Ground-state positivity for a cluster–Ising model on a star with five arms

Each site has a spin ½ with Pauli matrices X, Y, Z, and a string is a product of these. Without a trial state, bound ⟨O⟩ from below in every ground state, for
  (a) H = −X₁Z₂Z₃Z₄Z₅Z₆ − Z₁X₂ − Z₁X₃ − Z₁X₄ − Z₁X₅ − Z₁X₆ + 2Z₁Z₂ + 2Z₁Z₃ + 2Z₁Z₄ + 2Z₁Z₅ + 2Z₁Z₆
    O = Z₁X₄
  (b) H = −X₁Z₂Z₃Z₄Z₅Z₆ − 2Z₁X₂ − 2Z₁X₃ − 2Z₁X₄ − 2Z₁X₅ − 2Z₁X₆ + Z₁Z₂ + Z₁Z₃ + Z₁Z₄ + Z₁Z₅ + Z₁Z₆
    O = −Z₁Z₅
  (c) H = −2X₁Z₂Z₃Z₄Z₅Z₆ − 2Z₁X₂ − 2Z₁X₃ − 2Z₁X₄ − 2Z₁X₅ − 2Z₁X₆ − Z₁Z₂ − Z₁Z₃ − Z₁Z₄ − Z₁Z₅ − Z₁Z₆
    O = Z₁Z₅

Lower bounds are rounded down. Percentages come from the rounded numbers as printed.

(a) No operator A can lower a ground state's energy E₀, so ⟨A†[H, A]⟩ = ⟨A†(H − E₀)A⟩ ≥ 0. Write Re for the Hermitian part. Squares have nonnegative means in any state. Take
  A₁ = 7Z₄ − 3iZ₁Y₄
    [H, A₁] = 14iZ₁Y₄ − 6Z₄ − 12X₄
    Re(A₁†[H, A₁]) = −84 + 116Z₁X₄ − 36Z₁Z₄
  A₂ = 10Y₁ − 5iX₁X₄ + 9iX₁Z₄
    A₂†A₂ = 206 − 100Z₁X₄ + 180Z₁Z₄
Let W = 5Re(A₁†[H, A₁]) + A₂†A₂, and compare it with O term by term:
operator | coefficient in W | in 480·O
Z₁X₄ | 5·116 − 100 = 480 | 480
Z₁Z₄ | 5·(−36) + 180 = 0 | 0
1 | 5·(−84) + 206 = −214 | 0
So 480·O = W + 214. As ⟨W⟩ ≥ 0, ⟨O⟩ ≥ 107/240 ≥ 0.4458.

Numerically (uncertified) the mean is 0.466, of which the bound proves 96%.

(b) Take
  A₁ = Y₅ + 3iZ₁X₅
    [H, A₁] = 2iX₁Z₂Z₃Z₄X₅Z₆ − 4iZ₁Z₅ − 2iZ₁X₅ − 6Y₅
    Re(A₁†[H, A₁]) = −12 + 2X₁Z₂Z₃Z₄Z₅Z₆ + 4Z₁X₅ − 20Z₁Z₅
Let W = Re(A₁†[H, A₁]):
operator | in W | in 20·O
Z₁Z₅ | −20 | −20
X₁Z₂Z₃Z₄Z₅Z₆ | 2 | 0
Z₁X₅ | 4 | 0
1 | −12 | 0
So 20·O = W + 12 − 2X₁Z₂Z₃Z₄Z₅Z₆ − 4Z₁X₅. As ⟨W⟩ ≥ 0 and no string's mean exceeds 1 in size, ⟨O⟩ ≥ (12 − 2 − 4)/20 = 3/10 = 0.3.

Numerically the mean is 0.345, of which the bound proves 87%.

(c) A commutator with H has mean 0 in any eigenstate. Take
  A₁ = Y₅ − 4iZ₁X₅
    [H, A₁] = 4iX₁Z₂Z₃Z₄X₅Z₆ − 4iZ₁Z₅ + 2iZ₁X₅ − 8Y₅
    Re(A₁†[H, A₁]) = −16 + 4X₁Z₂Z₃Z₄Z₅Z₆ + 4Z₁X₅ + 34Z₁Z₅
  i[H, Y₅]/2 = −2X₁Z₂Z₃Z₄X₅Z₆ + 2Z₁Z₅ − Z₁X₅, whose mean is 0
Let W = 7Re(A₁†[H, A₁]) + (i[H, Y₅]/2):
operator | in W | in 240·O
Z₁Z₅ | 7·34 + 2 = 240 | 240
X₁Z₂Z₃Z₄Z₅Z₆ | 7·4 = 28 | 0
Z₁X₅ | 7·4 − 1 = 27 | 0
X₁Z₂Z₃Z₄X₅Z₆ | −2 | 0
1 | 7·(−16) = −112 | 0
So 240·O = W + 112 − 28X₁Z₂Z₃Z₄Z₅Z₆ − 27Z₁X₅ + 2X₁Z₂Z₃Z₄X₅Z₆. Thus ⟨O⟩ ≥ (112 − 28 − 27 − 2)/240 = 11/48 ≥ 0.2291.

Numerically the mean is 0.271, of which the bound proves 85%.